18 strictly correlated electrons in a power-law cloud

In continuous three-dimensional space, 18 electrons have a density ρ ∝ (1 + r²/4)⁻⁴. Pairs at distance d repel with w = 1/d. V is the least mean repulsion of any plan, a joint distribution of the 18 positions with density ρ.

Bounds on V are rounded outwards (lower ones down, upper ones up), and percentages come from the printed numbers unless stated otherwise.

A first bound uses only ∫r²ρ = 18·4 = 72. As Σ_{i<j} d² = 18Σ|r_i|² − |Σr_i|², the mean d² of the 153 pairs is at most (2/17)·72 ≈ 8.47, and since w is falling and convex in d², V is at least 153 times w at that d²: V ≥ 52.5.

Upper bounds. The mean number N(r) within r is 1, 2, … at r = 0.537, 0.701, 0.830, 0.944, 1.05, 1.15, 1.26, 1.36, 1.48, 1.59, 1.72, 1.87, 2.03, 2.23, 2.49, 2.85, 3.50. Cut ρ into 1800 thin shells of equal weight, deal them into 100 equally likely configurations, optimize each one's angles and rotate it at random. Placing electrons at N(r) = t, 1 + t, 2 + t, … for 0 < t < 1 gives V ≤ 73.443, the zigzag t, 2 − t, 2 + t, 4 − t, 4 + t, … gives 73.365, and annealing the deal gives 73.342 (9 s).

Lower bounds. Suppose w ≥ g = u(r) + u(r′) + Σ_{l≤L} K_l(r, r′) P_l(cos θ) at all radii and mutual angles θ, where each kernel K_l is positive semidefinite. Summed over all pairs and self-pairs, its term is a sum of squared multipole moments, which average at least those of ρ (zero for l > 0). So V ≥ 17∫ρu + ½∬ρρK₀ − ½Σ∫ρK_l(r, r). A semidefinite program finds g in 20 radial splines, and interval arithmetic checks it everywhere, lowering it slightly where needed. Gaps to the best plan are relative to its repulsion:
L | unknowns | V ≥ | gap | time | g at r = r′ = 1.5
0 | 210 | 53.175 | 27% | 6 s | 0.333
1 | 420 | 68.860 | 6.1% | 12 s | 0.470 + 0.206 cos θ
2 | 630 | 71.923 | 1.9% | 14 s | 0.513 + 0.270 cos θ + 0.090 P₂
3 | 840 | 73.079 | 0.36% | 18 s | 0.542 + 0.326 cos θ + 0.154 P₂ + 0.055 P₃
4 | 1050 | 73.260 | 0.11% | 24 s | 0.554 + 0.350 cos θ + 0.187 P₂ + 0.079 P₃ + 0.021 P₄
6 | 1470 | 73.261 | 0.11% | 39 s | 0.555 + 0.350 cos θ + 0.187 P₂ + 0.079 P₃ + 0.021 P₄
Terms of g under 0.0005 in size are left out.

So 73.261 ≤ V ≤ 73.342. What follows is uncertified. In the best plan, multipole fluctuations account for 9% of the unrounded gap (l = 1), 13% (l = 2), 9% (l = 3) and 4% (l = 4). The rest is any other l, w − g on the plan's pairs, and discretization.

The bound's derivative approximates the Kantorovich potential v = δV/δρ; a trap −v would balance the repulsion. The last three columns are averages over the best plan, for an electron at r and for the count within r:
r | N(r) | ρ | v − v(5.2) | r² × outward force | distance to nearest neighbour | count's variance
0.3 | 0.20 | 1.7 | 9.43 | 0.16 | 0.97 | 0.2
0.45 | 0.62 | 1.5 | 9.11 | 0.50 | 0.98 | 0.2
0.76 | 2.44 | 1.1 | 8.19 | 1.97 | 1.0 | 0.4
0.98 | 4.33 | 0.77 | 7.42 | 3.50 | 1.0 | 0.4
1.2 | 6.44 | 0.53 | 6.62 | 5.16 | 1.1 | 0.3
1.4 | 8.32 | 0.37 | 5.92 | 6.67 | 1.2 | 0.6
1.6 | 10.05 | 0.25 | 5.27 | 8.06 | 1.3 | 0.4
1.8 | 11.56 | 0.17 | 4.66 | 9.28 | 1.4 | 0.7
2.2 | 13.86 | 0.076 | 3.62 | 11.24 | 1.7 | 0.2
2.7 | 15.64 | 0.029 | 2.60 | 12.96 | 2.0 | 0.7
4 | 17.39 | 0.0029 | 0.901 | 15.21 | 3.0 | 0.2
5.2 | 17.79 | 0.00050 | 0 | 16.06 | 4.0 | 0.2

How closely the rounded series for g follow w at r = r′ = 1.5 (rounded and not yet lowered, they can slightly exceed it):
θ | w | L = 1 | L = 2 | L = 4 | L = 6
15° | 2.554 | 0.669 | 0.855 | 1.138 | 1.139
30° | 1.288 | 0.648 | 0.803 | 1.000 | 1.001
45° | 0.871 | 0.616 | 0.726 | 0.826 | 0.827
60° | 0.667 | 0.573 | 0.637 | 0.665 | 0.666
75° | 0.548 | 0.523 | 0.547 | 0.546 | 0.547
90° | 0.471 | 0.470 | 0.468 | 0.468 | 0.469
105° | 0.420 | 0.417 | 0.407 | 0.419 | 0.420
120° | 0.385 | 0.367 | 0.367 | 0.384 | 0.385
150° | 0.345 | 0.292 | 0.335 | 0.343 | 0.344
180° | 0.333 | 0.264 | 0.333 | 0.333 | 0.334

Each program's dual is a relaxed pair distribution. In any plan 18 + 2⟨Σ_{i<j} P_l(cos θ)⟩ is a mean square, but these distributions need to keep it nonnegative only for l ≤ L:
l | L = 1 | L = 2 | L = 4 | L = 6 | plan
1 | 0.1 | 0.2 | 0.3 | 0.3 | 0.4
2 | −129 | 0.7 | 0.7 | 0.7 | 0.4
3 | 42 | −120 | 2.2 | 2.5 | 2.3
4 | 119 | 122 | 10 | 9 | 8
5 | −10 | 3 | 0.7 | 2.5 | 3
6 | −58 | 93 | 68 | 70 | 69